Model of an ion on sidebands of two modes: second level of a sector

A doublet (σz = ±1, σ₊ = σ₋† = |↑⟩⟨↓|) couples to untruncated oscillators a and b. In units of a's quantum,
H = a†a + 2b†b + σz + 0.2(a²σ₊ + a†²σ₋) + 0.8(b†σ₊ + bσ₋).
Enclose the second-lowest eigenvalue E among the states that H connects to |0,0,↑⟩ (no quanta in a, none in b).

Bounds, which may include a small safety margin, are rounded outwards (lower ones down, upper ones up). Gaps come from the printed numbers.

bσ₋ annihilates |0,0,↑⟩, and a†²σ₋ and b†σ₊ alternately generate |0,0,↑⟩, |2,0,↓⟩, |2,1,↑⟩, |4,1,↓⟩, |4,2,↑⟩, …. In this chain d(n) = ⟨n|H|n⟩ and β(n) = ⟨n−1|H|n⟩², counting sites from 0.
|2j,j,↑⟩: d(2j) = 2j + 2j + 1 = 4j + 1, β(2j) = 0.64j.
|2j+2,j,↓⟩: d(2j+1) = (2j+2) + 2j − 1 = 4j + 1, β(2j+1) = 0.04(2j+2)(2j+1).
Thus d = 1, 1, 5, 5, 9, 9, 13, 13, … and β = 0, 0.08, 0.64, 0.48, 1.28, 1.2, 1.92, 2.24, ….

For any weight q > 0, a link can lower the energy by at most qψ(n)² + (β/q)ψ(n−1)², by a completed square. So H ≥ diag R, with R(n) = d(n) − q(n) − β(n+1)/q(n+1) and q(0) = 0. For the tail, q(2j) = 3.2j and q(2j+1) = 0.8(2j+2) give
R(2j) = 4j + 1 − 3.2j − 0.05(2j+1) = 0.7j + 0.95,
R(2j+1) = 4j + 1 − 0.8(2j+2) − 0.2 = 2.4j − 0.8.
Beyond site 4, R(n) ≥ R(6) = 3.05 ≥ x = 1.207, so there the pivots of H − x, eliminated inwards by p(n) = d(n) − x − β(n+1)/p(n+1), are at least q(n). From q(5) = 4.8, rounding down:
p(4): 7.793 − 1.2/4.8 → 7.543
p(3): 3.793 − 1.28/7.543 → 3.623
p(2): 3.793 − 0.48/3.623 → 3.66
p(1): −0.207 − 0.64/3.66 → −0.382
p(0): −0.207 + 0.08/0.382 → 0.002
With one negative pivot, Sylvester's law of inertia allows at most one level below x, so E ≥ 1.207.

Cutting the chain after site 4 can only raise each level (Ritz). At x = 1.21, rounding up:
p(4): 7.79 → 7.79
p(3): 3.79 − 1.28/7.79 → 3.626
p(2): 3.79 − 0.48/3.626 → 3.658
p(1): −0.21 − 0.64/3.658 → −0.384
p(0): −0.21 + 0.08/0.384 → −0.001
Two are negative, so E < 1.21.

Likewise, with more digits and enough sites to converge, for levels 1 to 3:
level | uncoupled | lower | upper
1 | 1 | 0.6321 | 0.6322
2 | 1 | 1.2085 | 1.2086
3 | 5 | 4.2243 | 4.2244
Levels 1 and 2 stay at least 0.576 apart.

Levels 1 to 3 have the mean spacing D ≈ 1.80. Each row is a separate certificate, whose pivots keep more digits than the worked ones.
last site kept | lower (pivots) | upper (chain cut there) | gap/D | time
1 | 1.199 | 1.283 | 0.047 | 3 ms
2 | 1.2083 | 1.2108 | 0.0014 | 3 ms
3 | 1.20857 | 1.20870 | 7.2e-5 | 2 ms
4 | 1.2085970 | 1.2086004 | 1.9e-6 | 3 ms
5 | 1.208598277 | 1.208598332 | 3.1e-8 | 2 ms

The uncertified eigenvector's largest weights are 64% on |0,0,↑⟩ and 35% on |2,0,↓⟩, with ⟨a†a⟩ ≈ 0.728, ⟨b†b⟩ ≈ 0.0172 and ⟨σz⟩ ≈ 0.306.